A two-dimensional donor in a disc with a magnetic field: Temple and Lehmann bounds

In effective atomic units, H = ½(−i∇ + A)² − 2/r acts in the 2D continuum region r < 2, with ψ = 0 at r = 2. The vector potential A_φ = r describes a uniform field B = 2. States go as e^(imφ). Enclose E, the lowest level with m = −3. Levels are counted within that sector.

Bounds, including intermediate ones, are rounded outwards (lower ones down, upper ones up). Gaps and percentages come from the printed numbers.

If E < ρ ≤ E₂, the second level, then (H − E)(H − ρ) ≥ 0. That gives Temple's E ≥ ⟨H⟩ − variance/(ρ − ⟨H⟩) whenever ⟨H⟩ < ρ. Here ½(m/r + A_φ)² = 4.5/r² − 3 + ½r². The terms −3 + ½r² are at least −3. Removing the wall at r = 2 lowers every level, to the Coulomb level n = 3 + 3/2 = 9/2, so E₂ ≥ −2²/(2·4.5²) − 3 ≥ −3.099. A share 0.12 of the kinetic energy holds −2/r above its level n = 7/2, −(8/49)/0.12. The other 0.88 sees the empty cavity, whose second level exceeds 11.9, so E₂ ≥ 0.88·11.9 − (8/49)/0.12 − 3 ≥ 6.111. The tangent 2/r ≤ (23/32)/r² + 32/23 turns the empty cavity's Bessel order 3 into 11/4. That function's second positive zero exceeds 9.429, so E₂ ≥ 9.429²/8 − 32/23 − 3 ≥ 6.721. Rounding down, take ρ = 6.7.

Put r = 2x and write the radial function as r³ f(x). On 0 < x < 1,
  Hf = [−x f″ − 7f′ − (8 + 24x − 16x³)f]/(8x).
The measure is x⁷ dx, and f needs f(1) = 0. The first three basis functions are
  f₁ = 1 − x,  Hf₁ = −(1/8)/x − 2 + 3x + 2x² − 2x³
  f₂ = x − x²,  Hf₂ = −(7/8)/x + 1 − 2x + 3x² + 2x³ − 2x⁴
  f₃ = x² − x³,  Hf₃ = −2 + (19/8)x − 2x² + 3x³ + 2x⁴ − 2x⁵
i, j | ⟨fᵢ, fⱼ⟩ | ⟨fᵢ, Hfⱼ⟩ | ⟨Hfᵢ, Hfⱼ⟩
1, 1 | 1/360 | 1409/221760 | 364619/5765760
1, 2 | 1/495 | 155/27456 | 28253/384384
2, 2 | 1/660 | 1709/320320 | 501247/5765760
1, 3 | 1/660 | 719/144144 | 621083/7687680
2, 3 | 1/858 | 3541/720720 | 37939591/392071680
3, 3 | 1/1092 | 747/160160 | 3562283/32672640

Alone, f₁ has ⟨H⟩ = 1409/616 ≈ 2.29 and variance 17.53. Subtracting 17.53/4.41 ≈ 3.98 gives E ≥ −1.69.
The 2×2 secular equation 132496ε² − 1701063ε + 2107269 = 0 has roots 1.3891 and 11.450 (rounded up), so E ≤ 1.3891. Lehmann's vector, which maximizes the Temple bound, is near
  f = 5f₁ − 4f₂ = 5 − 9x + 4x²,
  Hf = (23/8)/x − 14 + 23x − 2x² − 18x³ + 8x⁴,
with ⟨H⟩ = 53021/37128 ≈ 1.42806 and variance 0.4335. Subtracting 0.4335/5.272 ≈ 0.08223 gives E ≥ 1.3458.
The 3×3 secular equation ε³ − 35.84821ε² + 255.2235ε − 285.3682 ≈ 0 has roots 1.3727, 7.7912 and 26.685 (rounded up), so E ≤ 1.3727. Lehmann's vector is near
  f = 18f₁ − 25f₂ + 9f₃ = 18 − 43x + 34x² − 9x³,
  Hf = (157/8)/x − 79 + (1003/8)x − 57x² − 59x³ + 68x⁴ − 18x⁵,
with ⟨H⟩ = 91593/66688 ≈ 1.373455 and variance 0.04418. Subtracting 0.04418/5.327 ≈ 0.008294 gives E ≥ 1.36516.

More polynomials close the gap, which is given relative to Δ = E₂ − E ≈ 6.35:
functions | Ritz upper | Temple with Ritz's vector | Lehmann lower | gap/Δ | seconds
1 | 2.3 | −1.7 | −1.7 | 0.63 | 0.001
2 | 1.390 | 1.187 | 1.345 | 0.0071 | 0.002
3 | 1.3727 | 1.3590 | 1.3653 | 0.0012 | 0.004
4 | 1.3710 | 1.3669 | 1.3696 | 2.2e-4 | 0.004
6 | 1.3707562 | 1.3707405 | 1.3707501 | 9.6e-7 | 0.007
8 | 1.3707558060 | 1.3707557829 | 1.3707557972 | 1.4e-9 | 0.01

The lower bound that each floor gives, with three functions (the last is min Hψ/ψ for a polynomial with one node):
floor | ρ | Lehmann
free atom | −3.099 | no bound
shared kinetic energy | 6.111 | 1.36439
inverse-square tangent | 6.721 | 1.36543
local energy | 7.72 | 1.36680
At ρ = 6.7, raising the lower bound from 1.3653 to 1.3707557972 closes 74% of the 3-function gap.

Local-energy bounds on the lowest level at five values of m:
m | lower | upper
1 | 1.0368 | 1.0369
0 | −7.9537 | −7.9536
−1 | −0.9632 | −0.9631
−2 | 0.2447 | 0.2448
−3 | 1.3707 | 1.3708
So E lies above the lowest levels of m = 1, 0, −1 and −2.